One electron on the bare nuclei of CH₃NOS (SMILES NC(=O)S)

The 7 nuclei of CH₃NOS are fixed by this idealized Z-matrix, in bohr and degrees:
N1
C2 N1 2.55
O3 C2 2.3 N1 125
S4 C2 3.3 N1 112 O3 180
H5 N1 1.9 C2 121 O3 180
H6 N1 1.9 C2 119 O3 0
H7 S4 2.55 C2 95 N1 180
One nonrelativistic electron in ℝ³ has H = −½Δ − Σ Zᵢ/rᵢ in atomic units. We enclose the deepest levels of this ion, CH₃NOS³⁹⁺.

Bounds are rounded outwards (lower ones down, upper ones up). Percentages come from the printed numbers.

Near a nucleus Z, the other 6 attract by Φ + U₁ + U₂ + …, where the multipole Uₗ has the angular mean square (Mₗrˡ)²/(2l+1), so M₁ is the field. Its 1s level should be near e = −Z²/2 − Φ. Distances are shown rounded, but all sums use them unrounded.
S4: Φ = 7/4.87 + 6/3.3 + 8/4.94 + 1/4.98 + 1/6.67 + 1/2.55 ≈ 5.617, so e ≈ −133.617. The fields, 0.55 from C2, 0.33 from O3, 0.30 from N1, 0.15 from H7 and 2 more, combine to M₁ = 1.15; M₂ = 0.245 and M₃ = 0.070.

Cutting space into disjoint balls and their exterior, with Neumann conditions, lowers every level. For a nucleus alone in a ball of radius d, the slopes of hydrogen's regular s and p solutions at Zd give floors, in units of Z²: S (d = 1) has its first two levels above −0.501×256 and −0.126×256; O (d = 0.7) has no level under −0.503×64; N (d = 0.7) has no level under −0.508×49; C (d = 0.7) has no level under −0.522×36; H (d = 0.5) has no level under −3.056. In O3's ball the others attract by at most Σ Z/(distance − 0.7) ≈ 7/3.60 + 6/1.6 + 16/4.24 + 1/5.29 + 1/4.10 + 1/4.11, which rounds up to 10.2. The exterior's potential is harmonic, so it is lowest on some ball's surface. For each ball, here are that attraction, the floors under its first two levels, and the floor under the potential on its surface.
ball | others | first | second | surface
N1 | 11.2 | −36.1 | – | −21.2
C2 | 15.9 | −34.7 | – | −24.5
O3 | 10.2 | −42.4 | – | −21.7
S4 | 7.6 | −135.9 | −39.9 | −23.6
H7 (the worst H) | 12.7 | −15.8 | – | −14.7
So at most one level lies under ρ = −42.4, set by O3's first level, and the ground energy is at least −135.9, against −800 for the united atom. The balls tried give no ρ a full hartree above the 1s levels of C, N and O, so those aren't enclosed.

With that count, Temple's lower bound lies about σ²/(−42.4 − e) under the energy of a trial function with variance σ². A plain 1s has σ² ≈ M₁²/Z² + 9M₂²/2Z⁴ + 45M₃²/Z⁶. The factor 1 + Σ Uₗ(1/(lZ²) + r/((l+1)Z)), over l ≤ L, cancels those multipoles and gains about 9M₁²/4Z⁴ + 15M₂²/2Z⁶ + 525M₃²/8Z⁸.
S4: σ² ≈ 1.15²/256 + 0.245²/14564 + 0.070²/372827 ≈ 0.0052, and with every remainder bounded it is at most 0.0052, costing 0.0052/91.2 = 5.7×10⁻⁵. Polarizing gains 4.5×10⁻⁵ + 2.7×10⁻⁸ + 7.5×10⁻¹¹, and leaves σ² ≤ 4.5×10⁻⁶, 2.9×10⁻⁸, 1.5×10⁻⁸ for L = 1, 2, 3.

Temple's and Ritz's bounds take 80 ms of interval arithmetic. The table has the level's enclosure without polarization, its widths before rounding as L grows, and the best enclosure.
level | near | L=0 | widths at L=1, 2, 3 | best | width/Φ
1 | S4 | [−133.617333, −133.617275] | 5×10⁻⁸, 3×10⁻¹⁰, 2×10⁻¹⁰ | [−133.617320913, −133.617320912] | 2×10⁻⁸%

To more digits S4's e is in [−133.6172757, −133.6172756], so level 1 lies between 4.52×10⁻⁵ and 4.54×10⁻⁵ below it. The balls' −135.9 was 1.7% too low.